A ground-state bootstrap for a spin-½ chain with XZ, ZX and X terms

Each site n ∈ ℤ has a spin ½, with Pauli matrices Xₙ, Yₙ, Zₙ, and

H = Σₙ [XₙZₙ₊₁ + ZₙXₙ₊₁ − Xₙ].

Without a trial state, bound ⟨ZₙXₙ₊₂⟩ and the energy per site, e, in every translation-invariant ground state.

Bounds are rounded outwards (lower ones down, upper ones up). Widths and percentages come from the printed bounds.

A ground state is stationary and no local operator A can lower its energy, so ⟨[H, A]⟩ = 0 and ⟨A†[H, A]⟩ ≥ 0. Here

[H, Xₙ] = 2i(Xₙ₋₁Yₙ + YₙXₙ₊₁),
[H, Yₙ] = 2i(−Zₙ − Xₙ₋₁Xₙ + Zₙ₋₁Zₙ − XₙXₙ₊₁ + ZₙZₙ₊₁),
[H, Zₙ] = 2i(Yₙ − Zₙ₋₁Yₙ − YₙZₙ₊₁).

A semidefinite program over locally translation-invariant density matrices on three spins gives only ⟨ZₙXₙ₊₂⟩ ≥ −1. Each line adds one equation, or the real part of one inequality, rescaled and with its strings translated to the origin. It was picked for its gain and brevity, from up to 12 violated ones tried at that step. Its value at the previous optimum and the program's new bound follow.
- A = 2Z₁ + iX₁Y₂ − 2iY₁X₂: ⟨X₁ − 11X₁Z₂ − 13Z₁X₂ + 4X₁Z₃ + 12Z₁X₃⟩ ≥ 0 (was −12.00), and now ⟨ZₙXₙ₊₂⟩ ≥ −0.750.
- A = Y₁ + iZ₁X₂ − iZ₁Z₂: ⟨2X₁ + 3Z₁ − 4X₁Z₂ − 2Y₁Y₂ − 6Z₁X₂ − 2Z₁Z₂ + 2Z₁X₃ − 2Z₁Z₃⟩ ≥ 2 (was 0.77), and now ⟨ZₙXₙ₊₂⟩ ≥ −0.734.
- A = X₁X₂ + Y₁Y₂ + Z₁Z₂: ⟨X₁Z₂ + Z₁X₂ − X₁Z₃ − Z₁X₃⟩ ≤ 0 (was 0.26), and now ⟨ZₙXₙ₊₂⟩ ≥ −0.714.
- A = Z₁Y₂X₃: ⟨Y₁Y₂X₃ − Z₁Z₂X₃⟩ = 0 (was 0.74), and now ⟨ZₙXₙ₊₂⟩ ≥ −0.676.

Starting afresh from ⟨ZₙXₙ₊₂⟩ ≤ 1:
- A = 2Z₁ + iY₁X₂ + iY₁Z₂: ⟨11X₁ + 3Z₁ − 8X₁Z₂ − 8Z₁X₂ − 4Z₁X₃ − 4Z₁Z₃⟩ ≥ 4 (was −4.00), and now ⟨ZₙXₙ₊₂⟩ ≤ 0.816.
- A = 2X₂ − 2iX₁Y₂ − iY₁X₂: ⟨5X₁ − 2Z₁ − 4X₁X₂ − 17X₁Z₂ − 11Z₁X₂ − 8X₁X₃ − 4X₁Z₃ − 4Z₁X₃⟩ ≥ 8 (was 0.44), and now ⟨ZₙXₙ₊₂⟩ ≤ 0.740.
- A = Y₁Z₂: ⟨Z₁ + Y₁Y₂ − Z₁Z₂ − X₁X₂Z₃ − Y₁Y₂Z₃ + Z₁Z₂Z₃⟩ = 0 (was 1.49), and now ⟨ZₙXₙ₊₂⟩ ≤ 0.699.
- A = X₂ − iX₁Y₂ + X₁Z₂: ⟨3X₁ + 2Z₁ − 7X₁Z₂ − 2Z₁X₂ − 2X₁X₃ + X₁X₂X₃ + X₁Y₂Y₃ + 2X₁Z₂X₃ + X₁Z₂Z₃⟩ ≥ 4 (was 2.88), and now ⟨ZₙXₙ₊₂⟩ ≤ 0.647.

Starting afresh from e ≤ 1.927:
- A = 2Y₂ − Z₁Y₂ − 2iZ₁Z₂: ⟨18X₁ + 16Z₁ − 4X₁X₂ − 17X₁Z₂ − 8Y₁Y₂ − 23Z₁X₂ − 8Z₁Z₃ + 4Z₁X₂X₃ + 4Z₁X₂Z₃ + 4Z₁Z₂X₃⟩ ≥ 12 (was −58.68), and now e ≤ 0.138.
- A = X₂ − iX₁Y₂ − iY₁Z₂: ⟨3X₁ − 2Z₁ − 7X₁Z₂ + 2Y₁Y₂ − Z₁X₂ + 2Z₁Z₃⟩ ≥ 2 (was −5.14), and now e ≤ −0.174.
- A = 2X₁ − 2iY₁X₂ − iZ₁Y₂: ⟨6X₁ − 4Z₁ − 5X₁Z₂ + 4Y₁Y₂ − 19Z₁X₂ − 4X₁X₃ + 4Z₁Z₃⟩ ≥ 8 (was −7.46), and now e ≤ −0.361.

The state may be averaged over complex conjugation and over the Pauli strings that commute with H, which settles many equations. With the remaining ones that fit the window (for single strings A within it), and the inequalities of all A on k adjacent spins, the bounds are as follows. Widths are those of e, relative to the estimate |e| ≈ 1.89485 from the trial state below.

spins | k | equations | ⟨ZₙXₙ₊₂⟩ | e | width / |e| | time
3 | 2 | 7 | −0.555 to −0.019 | −1.912 to −1.303 | 32% | 0.06 s
4 | 3 | 22 | −0.392 to −0.316 | −1.906 to −1.889 | 0.90% | 0.5 s
5 | 3 | 94 | −0.389 to −0.3600 | −1.8958 to −1.8921 | 0.20% | 1 s
6 | 3 | 376 | −0.373 to −0.361 | −1.8958 to −1.8938 | 0.11% | 30 s

A matrix-product state of bond dimension 16 has ⟨ZₙXₙ₊₂⟩ = −0.3693 and proves e ≤ −1.89485. On five spins:

conditions | ⟨ZₙXₙ₊₂⟩
equations only | −0.496 to 0.496
equations, k = 1 | −0.437 to 0.406
equations, k = 2 | −0.390 to −0.188
equations, k = 3 | −0.389 to −0.3600
e ≤ −1.89485 only | −0.385 to −0.318
equations, k = 3, e ≤ −1.89485 | −0.3700 to −0.3600

The interval from commutators, of width 0.0290, is 2.3 times narrower than the one from the trial energy, of width 0.067. On five spins positivity alone gives e ≥ −1.8967, and commutators raise that to −1.8958, closing about 49% of its gap to −1.89485. Without a trial state, the best bounds are −0.373 ≤ ⟨ZₙXₙ₊₂⟩ ≤ −0.361 and −1.8958 ≤ e ≤ −1.8938. They come from the first table's row for six spins. The programs' certificates are not printed.